First stop band for sound in a laminate of two layers

Longitudinal waves cross an infinite laminate of period 1, obeying −(p u′)′ = λ w u with λ = (2πν)². Its layers have thicknesses d = 0.6 and 0.4, moduli p = 20 and 4, and densities w = 8 and 1. Bound the frequencies ν₁ and ν₂ at the edges of the first gap.

Bounds are rounded outwards (lower ones down, upper ones up). Percentages come from the printed numbers, and those after “at least” are rounded down.

The edges are the two lowest antiperiodic eigenvalues λⱼ = 1/xⱼ, and by Hadamard's theorem the period's transfer matrix has (2 + tr T)/4 = Π(1 − λxⱼ). A layer with r = d/p, m = wd and φ² = λrm multiplies (u, pu′) by [[cos φ, r sin φ/φ], [−λm sin φ/φ, cos φ]]. The running product T is a power series with exact rational coefficients, shown here cut short and rounded:

through layer | r | m | T₁₁ | T₁₂ | T₂₁ | T₂₂
1 | 0.03 | 4.8 | 1 − 0.072λ + 0.000864λ² | 0.03 − 0.00072λ | −4.8λ + 0.1152λ² | 1 − 0.072λ + 0.000864λ²
2 | 0.1 | 0.4 | 1 − 0.572λ + 0.017091λ² | 0.13 − 0.0091867λ | −5.2λ + 0.24267λ² | 1 − 0.104λ + 0.0027387λ²

The full, unrounded product has
(2 + tr T)/4 ≈ 1 − 0.169 λ + 0.004957333 λ² − 5.573244×10⁻⁵ λ³ + 3.343260×10⁻⁷ λ⁴ − 1.247418×10⁻⁹ λ⁵ + …

The xⱼ are the Green's operator's eigenvalues, all positive, and Newton's identities give its traces sₙ = Σ xⱼⁿ:
s₁ = Σr Σm/4 = 0.13×5.2/4 = 0.169
s₂ ≈ 0.169 s₁ − 0.004957333 × 2 ≈ 0.01864633
s₃ ≈ 0.169 s₂ − 0.004957333 s₁ + 5.573244×10⁻⁵ × 3 ≈ 0.002480638
s₄ ≈ 0.169 s₃ − 0.004957333 s₂ + 5.573244×10⁻⁵ s₁ − 3.343260×10⁻⁷ × 4 ≈ 0.0003348732
s₅ ≈ 0.169 s₄ − 0.004957333 s₃ + 5.573244×10⁻⁵ s₂ − 3.343260×10⁻⁷ s₁ + 1.247418×10⁻⁹ × 5 ≈ 4.528516×10⁻⁵

Since x₁ ≤ s₁, ν₁ ≥ 0.387 (Lyapunov, Krein). The ratio sₙ/sₙ₋₁ bounds x₁ from below, being a weighted mean of the xⱼ. Likewise the roots of (s₃ − xs₂)(s₅ − xs₄) = (s₄ − xs₃)² are Ritz values, and bound x₁ and x₂ from below. From these s₂ to s₅, x² − 0.151260x + 0.00216388 ≈ 0, so x₁ ≥ 0.13526 and x₂ ≥ 0.0159. Each leaves less of s₅ for the other: x₁⁵ + x₂⁵ ≤ s₅, with x₂ ≤ x₁, gives x₁ ≤ 0.13527 and x₂ ≤ 0.0258. The exact traces confirm all four. Without rounding, in terms of ν = 1/(2π√x), and ending at other traces, against a true gap of about 0.7620 (uncertified, from the roots of 2 + tr T):

last trace | ν₁ | ν₂ | share of the gap proved
1 | ≥ 0.387 | ≥ 0.547 | none
2 | [0.430, 0.480] | ≥ 0.561 | 10.6%
3 | [0.4325, 0.4364] | ≥ 0.710 | 35.9%
4 | [0.43272, 0.43294] | [0.865, 1.645] | 56.7%
5 | [0.4327384, 0.4327444] | [1.03, 1.26] | 78.4%
6 | [0.4327391, 0.4327394] | [1.139, 1.208] | 92.7%
7 | [0.4327391, 0.4327392] | [1.180, 1.198] | 98.1%
8 | [0.4327391, 0.4327392] | [1.1914, 1.1954] | 99.6%
9 | [0.4327391, 0.4327392] | [1.19404, 1.19490] | 99.9%

Nine traces take 12 ms and forbid 0.4327392 < ν < 1.19404, a band 94% as wide as its central frequency. By their upper bounds, the two edges supply at least 80% and 10% of s₁, and 99% and 0.22% of s₃. The travel time is Σ√(rm) ≈ 0.3795 + 0.2000, so Bragg's condition gives ν ≈ 0.863, inside the gap.